Two strictly correlated electrons in a Gaussian cloud with a dome-shaped core

In continuous three-dimensional space, two electrons have a density ρ that is the sum of a part ∝ (1 − r²/4)³ for r < 2, holding 0.5, and a part ∝ exp(−r²/4), holding 1.5. Pairs at distance d repel with w = 1/d. V is the least mean repulsion of any plan, a joint distribution of the two positions with density ρ.

Bounds on the repulsion are rounded outwards (lower ones down, upper ones up). Gaps come from the printed numbers.

The distance is at most r₁ + r₂, with equality on opposite sides of the centre. Its mean is therefore at most ∫rρ ≈ 0.5·(63/64) + 1.5·2.257 ≈ 3.878, and as w is falling and convex, V ≥ w(∫rρ) ≥ 0.257. Placing the second electron at −r₁ gives V ≤ ∫ρ/(4r) ≤ 0.366. Convexity also makes it best to match small radii with large ones, since swapping partners brings two distances closer together whenever one pair has both larger radii. With N(r) the mean number within r, the optimal plan has N(r₁) = t and N(r₂) = 2 − t, for t uniform in (0, 1). The two radii meet at r = 1.77.

To bound its energy, cut t into K equal slices. Since w is convex, a pair's mean repulsion in a slice is at least w at its mean distance (Jensen), and at most the chord of w there, drawn across all distances that the positions' ranges allow (w at the least, if they are unbounded). For K = 5, with the chords from unrounded radii:
t | inner radius | outer radius | mean distance | repulsion ≥ | ≤
0 to 0.2 | 0 to 0.768 | 3.34 to ∞ | 0.5609 + 3.925 | 0.2229 | 0.2991
0.2 to 0.4 | 0.768 to 1.03 | 2.81 to 3.34 | 0.9023 + 3.057 | 0.2525 | 0.2551
0.4 to 0.6 | 1.03 to 1.25 | 2.43 to 2.81 | 1.139 + 2.613 | 0.2665 | 0.2683
0.6 to 0.8 | 1.25 to 1.49 | 2.09 to 2.43 | 1.369 + 2.259 | 0.2756 | 0.2774
0.8 to 1 | 1.49 to 1.77 | 1.77 to 2.09 | 1.628 + 1.934 | 0.2807 | 0.2828

Averaging over the slices, with the last upper bound standing for V in gap/V:
K | V ≥ | V ≤ | gap/V | time
1 | 0.257 | 0.564 | 118% | <0.01 s
2 | 0.259 | 0.336 | 30% | <0.01 s
5 | 0.25964 | 0.27654 | 6.5% | <0.01 s
20 | 0.25992 | 0.26205 | 0.82% | 0.03 s
100 | 0.259968 | 0.260199 | 0.089% | 0.1 s
500 | 0.2599736 | 0.2600025 | 0.011% | 0.5 s

The dual certificate is the Kantorovich potential u, with u′(r) = w′(r + f), where f is the partner's radius, and u(∞) = 0. Then u(r₁) + u(r₂) − w(d) is greatest on the plan, where it equals 0.492, so V = ∫ρu − 0.492. Uncertified values:
r | N(r) | f | w(r + f) | u(r) | u(f)
0.27 | 0.011 | 4.92 | 0.193 | 0.484 | 0.200
0.46 | 0.050 | 4.18 | 0.216 | 0.476 | 0.231
0.69 | 0.151 | 3.53 | 0.237 | 0.464 | 0.264
0.9 | 0.296 | 3.06 | 0.253 | 0.452 | 0.293
1.1 | 0.465 | 2.68 | 0.265 | 0.438 | 0.318
1.3 | 0.642 | 2.35 | 0.274 | 0.424 | 0.342
1.4 | 0.727 | 2.21 | 0.277 | 0.416 | 0.352
1.6 | 0.882 | 1.96 | 0.281 | 0.400 | 0.372
1.9 | 1.079 | 1.66 | 0.281 | 0.377 | 0.396
2.3 | 1.326 | 1.34 | 0.275 | 0.346 | 0.421
2.8 | 1.595 | 1.03 | 0.261 | 0.310 | 0.443
3.5 | 1.841 | 0.702 | 0.238 | 0.266 | 0.463